Ground-state bootstrap of two planar rotors with ferromagnetic coupling

The angles φⱼ have period 2π, and nⱼ = −i ∂/∂φⱼ has no cut-off. H = 0.5n₁² + n₂² + V, with
  V = −cos 2φ₁ − 3 cos(φ₁ − φ₂) − cos 2φ₂.
Bound the ground energy E₀ on both sides.

Bounds are rounded outwards (lower ones down, upper ones up). Gaps and growth factors come from the printed numbers.

The ground state is invariant under (φ₁, φ₂) → (−φ₁, −φ₂) and (φ₁, φ₂) → (φ₁ + π, φ₂ + π). For an angle θ, write i[H, θ] = 2κm with [θ, m] = i, and V′ = i[m, V]. The stationarity of m sin tθ is the recursion 2κt⟨m cos tθ m⟩ = ⟨V′ sin tθ⟩ − ½κt³⟨cos tθ⟩. For instance, at t = 1:
  θ = 2φ₁: κ = 2, m = 0.5n₁, V′ = sin 2φ₁ + 1.5 sin(φ₁ − φ₂)
    ⟨m cos θ m⟩ = (2 − 4⟨cos 2φ₁⟩ + 3⟨cos(φ₁ + φ₂)⟩ − 2⟨cos 4φ₁⟩ − 3⟨cos(3φ₁ − φ₂)⟩)/16
  θ = φ₁ − φ₂: κ = 1.5, m = (n₁ − 2n₂)/3, V′ = (2 sin 2φ₁ + 9 sin(φ₁ − φ₂) − 4 sin 2φ₂)/3
    ⟨m cos θ m⟩ = (18 + 12⟨cos(φ₁ + φ₂)⟩ − 9⟨cos(φ₁ − φ₂)⟩ − 4⟨cos(3φ₁ − φ₂)⟩ − 18⟨cos(2φ₁ − 2φ₂)⟩ − 8⟨cos(φ₁ − 3φ₂)⟩)/36
  θ = 2φ₂: κ = 4, m = 0.5n₂, V′ = −1.5 sin(φ₁ − φ₂) + sin 2φ₂
    ⟨m cos θ m⟩ = (2 + 3⟨cos(φ₁ + φ₂)⟩ − 8⟨cos 2φ₂⟩ − 3⟨cos(φ₁ − 3φ₂)⟩ − 2⟨cos 4φ₂⟩)/32

For a real periodic F, H is the local energy ε = (H exp F)/exp F plus a positive form in the operators ∂ⱼ − ∂ⱼF. Take
  F = 0.4 cos 2φ₁ + 0.6 cos(φ₁ − φ₂) + 0.2 cos 2φ₂
  ∂₁F = −0.8 sin 2φ₁ − 0.6 sin(φ₁ − φ₂)
  ∂₂F = 0.6 sin(φ₁ − φ₂) − 0.4 sin 2φ₂
  ε = −0.51 − 0.2 cos 2φ₁ − 0.48 cos(φ₁ + φ₂) − 2.1 cos(φ₁ − φ₂) − 0.2 cos 2φ₂ + 0.16 cos 4φ₁ + 0.24 cos(3φ₁ − φ₂) + 0.27 cos(2φ₁ − 2φ₂) + 0.24 cos(φ₁ − 3φ₂) + 0.08 cos 4φ₂
A sum of squares proves ε ≥ −2.79, so E₀ ≥ −2.79. With more harmonics,
  F = 0.23 cos 2φ₁ + 0.4 cos(φ₁ + φ₂) + 1.22 cos(φ₁ − φ₂) + 0.06 cos 2φ₂ − 0.02 cos(3φ₁ − φ₂) − 0.06 cos(2φ₁ − 2φ₂)
  ε = −1.3083 − 0.7086 cos 2φ₁ + 0.167 cos(φ₁ + φ₂) − 1.0766 cos(φ₁ − φ₂) − 0.4884 cos 2φ₂ + 0.0489 cos 4φ₁ + 0.0944 cos(3φ₁ + φ₂) + 0.1946 cos(3φ₁ − φ₂) + 0.12 cos(2φ₁ + 2φ₂) + 0.7603 cos(2φ₁ − 2φ₂) + 0.048 cos(φ₁ + 3φ₂) + 0.1224 cos(φ₁ − 3φ₂) + 0.0072 cos 4φ₂ − 0.0138 cos(5φ₁ − φ₂) − 0.0886 cos(4φ₁ − 2φ₂) − 0.222 cos(3φ₁ − 3φ₂) − 0.0144 cos(2φ₁ − 4φ₂) + 0.0011 cos(6φ₁ − 2φ₂) + 0.006 cos(5φ₁ − 3φ₂) + 0.0108 cos(4φ₁ − 4φ₂)
Now ε ≥ −2.43, so E₀ ≥ −2.43.

At level L, an operator O combines products of up to L of V's exponentials, and of up to L − 1 with one nⱼ. Every state has ⟨O†O⟩ ≥ 0, and the ground state is stationary and has ⟨O†[H, O]⟩ ≥ 0 too. The least and greatest ⟨H⟩ that they allow bound E₀, by exactly checked semidefinite duals. The gap is from the lower bound to the best trial energy, relative to the energy gained from V, −E₀ ≈ 2.24.

L | operators | lower, from ⟨O†O⟩ alone | lower | upper | gap | seconds
1 | 9 | −2.53 | −2.48 | none | 0.11 | 0.08
2 | 35 | −2.260 | −2.2415 | −1.41 | 0.0020 | 0.5
3 | 85 | −2.2397 | −2.2369248 | −2.12 | 3.1×10⁻⁶ | 8

Trial states give E₀ ≤ −2.12 (a product state) and E₀ ≤ −2.2369178 (all |nⱼ| ≤ 15). With constraints left out at level 2:

restriction | lower | distance from the best trial energy grows by
⟨O†[H, O]⟩ ≥ 0 only at level 1, stationarity kept | −2.257 | ×4.4
no product of two exponentials | −2.276 | ×8.5
no new operator uses 2φ₁ | −2.271 | ×7.4
no new operator uses φ₁ − φ₂ | −2.274 | ×8.1
no new operator uses 2φ₂ | −2.254 | ×3.7

The constraints bound other means too. The last two columns are uncertified.

mean of | certified at level 2, with ⟨H⟩ ≤ the trial energy | an optimum of ⟨O†O⟩ ≥ 0 at level 1 | product state
cos(φ₁ − φ₂) | [0.780, 0.791] | 0.79 | 0.75
cos 2φ₁ | [0.554, 0.593] | 0.58 | 0.63
cos 2φ₂ | [0.442, 0.470] | 0.50 | 0.51
n₁² | [0.916, 1.008] | 0.76 | 1.08
n₁n₂ | [−0.285, −0.245] | −0.23 | 0 within 10⁻⁴
n₂² | [0.652, 0.693] | 0.55 | 0.72

Second-order perturbation theory gives −3.38, which is provably too low. The harmonic approximation min V + ½Σω, with min V ≈ −5 and ω ≈ 2.24, 4, gives −1.88, which is provably too high.